The ground-state spin of Ni₁₁ as a ring of 11 with third-neighbour bonds

All 11 sites are Ni²⁺ (s = 1). H = Σ J Sᵢ·Sⱼ over 22 bonds (model values, cm⁻¹):
J = 20 on 1–2, 1–11, 2–3, 3–4, 4–5, 5–6, 6–7, 7–8, 8–9, 9–10, 10–11
J = 10 on 1–4, 1–9, 2–5, 2–10, 3–6, 3–11, 4–7, 5–8, 6–9, 7–10, 8–11
Without diagonalizing, which total spin from 0 to 11 has the least energy E(S)? M is the total Sᶻ.

Bounds are rounded outwards (lower ones down, upper ones up). Differences and the percentage come from the printed bounds.

Lieb–Mattis fails on the loop 1–2–3–6–9–1, with its 5 antiferromagnetic bonds. A best collinear state turns 2, 4, 6, 8, 10 down and frustrates 1–9, 1–11, 2–10, 3–11, for an energy −330 + 2×50 = −230 and |M| = 1.

S(A) sums the spins on the sites A, and a ⊗ b → c gives the sizes of two spins and of their sum. In a coupled state Sᵢ acts as gᵢS(A) (projection theorem), with g = 1 at first. Joining A to B adds the energy K times the product S(A)·S(B), where K = Σ J gᵢgⱼ over the bonds between them:
  Align S(1,3) to 2: g = 1/2.
  Align S(4,6) to 2: g = 1/2.
  Align S(7,9,11) to 3: g = 1/3.
  Align S(8,10) to 2: g = 1/2.
  S(1,3) with S₂, 2 ⊗ 1 → 1: product (2 − 6 − 2)/2 = −3, K = 2×20×(1/2) = 20, energy −60; g scales by (6 − 3)/2 = 3/2 and −1/2.
  S(7,9,11) with S(8,10), 3 ⊗ 2 → 1: product (2 − 12 − 6)/2 = −8, K = 4×20×(1/3)×(1/2) + 2×10×(1/3)×(1/2) = 50/3, energy −400/3; g scales by (12 − 8)/2 = 2 and −1.
  S(1,2,3) with S(7…11), 1 ⊗ 1 → 1: product (2 − 2 − 2)/2 = −1, K = 2×10×(2/3)×(3/4) + 20×(2/3)×(3/4) + 10×(−1/2)×(−1/2) = 22.5, energy −22.5; g scales by 1/2 and 1/2.
  S(1,2,3,7…11) with S₅, 1 ⊗ 1 → 2: product (6 − 2 − 2)/2 = 1, K = 2×10×(−1/4) = −5, energy −5; g scales by 1/2 and 1/2.
  S(1,2,3,5,7…11) with S(4,6), 2 ⊗ 2 → 0: product (0 − 6 − 6)/2 = −6, K = 2×10×(3/16)×(1/2) + 20×(3/16)×(1/2) + 2×20×(1/2)×(1/2) + 2×10×(1/6)×(1/2) + 20×(1/6)×(1/2) = 205/12, energy −102.5.
So min E ≤ −60 − 400/3 − 22.5 − 5 − 102.5 = −970/3, with S = 0. A matrix-product state certifies E(0) ≤ −374.94. Any sector with a lower bound above that is out.

Split H − 60M into solvable pieces and their symmetry images, whose minima add up to a lower bound. M′ is a piece's own M:
  5 S(1,3)·S(2,4) − 10M′ is least at 2 ⊗ 2 → 1: 5×(−5) − 10×1 = −35 [11 images]
  2.5 S(1,3)·S(4,11) − 5M′ is least at 2 ⊗ 2 → 1: 2.5×(−5) − 5×1 = −17.5 [11 images]
Bonds in several pieces get their full J: 3×5 + 2×2.5 = 20 on 1–2; 5 + 2×2.5 = 10 on 1–4 (and bonds equivalent by symmetry). The pieces' fields total 4×10 + 4×5 = 60 on every site. The sum is −11×35 − 11×17.5 = −577.5, so at M = S, E(S) ≥ −577.5 + 60S. That reaches −374.94 at S ≈ 3.38, and excludes S ≥ 4.

A moment bound minimizes ⟨H⟩ requiring only ⟨O†O⟩ ≥ 0 for spin polynomials O of a given degree (at degree 3, scalars and vectors on connected sites), and that S² acts as S(S+1) in the moments used. Optimality adds two facts about a sector's lowest state: ⟨[H, Sᵢ·Sⱼ×Sₖ]⟩ = 0, and ⟨[O, [H, O]]⟩ ≥ 0 for O = Σ c Sᵢ·Sⱼ. Certified bounds on E(S) (costs are for S = 0), with a dash where one wasn't run:
S | multiplets | degree 1 (5 moments, <0.1 s) ≥ | degree 2 (95, 0.1 s) ≥ | + optimality (95, 0.3 s) ≥ | + degree 3 (813, 4 s) ≥ | trial ≤
0 | 1585 | −566.25 | −380.33 | −379.34 | −375.21 | −374.94
1 | 4213 | −556.12 | −370.78 | −369.03 | −364.61 | −359.33
2 | 5500 | −535.85 | −350.27 | – | – | –
3 | 5313 | −505.45 | −318.16 | – | – | –
The spins not listed are already excluded.

Degree 1 removes none; degree 2 removes S = 1, 2 and 3. E(0) is enclosed to 0.27 cm⁻¹ (0.072% of 374.94). So the ground state has S = 0, and not the collinear 1. The lowest level of another spin lies between −364.61 + 374.94 = 10.33 and −359.33 + 375.21 = 15.88 cm⁻¹ higher.

Uncertified, symmetrized ⟨Sᵢ·Sⱼ⟩ at S = 0 in the last relaxation (trial state in brackets), for one bond of each symmetry class: −1.34 (−1.34) on 1–2, −0.73 (−0.72) on 1–4.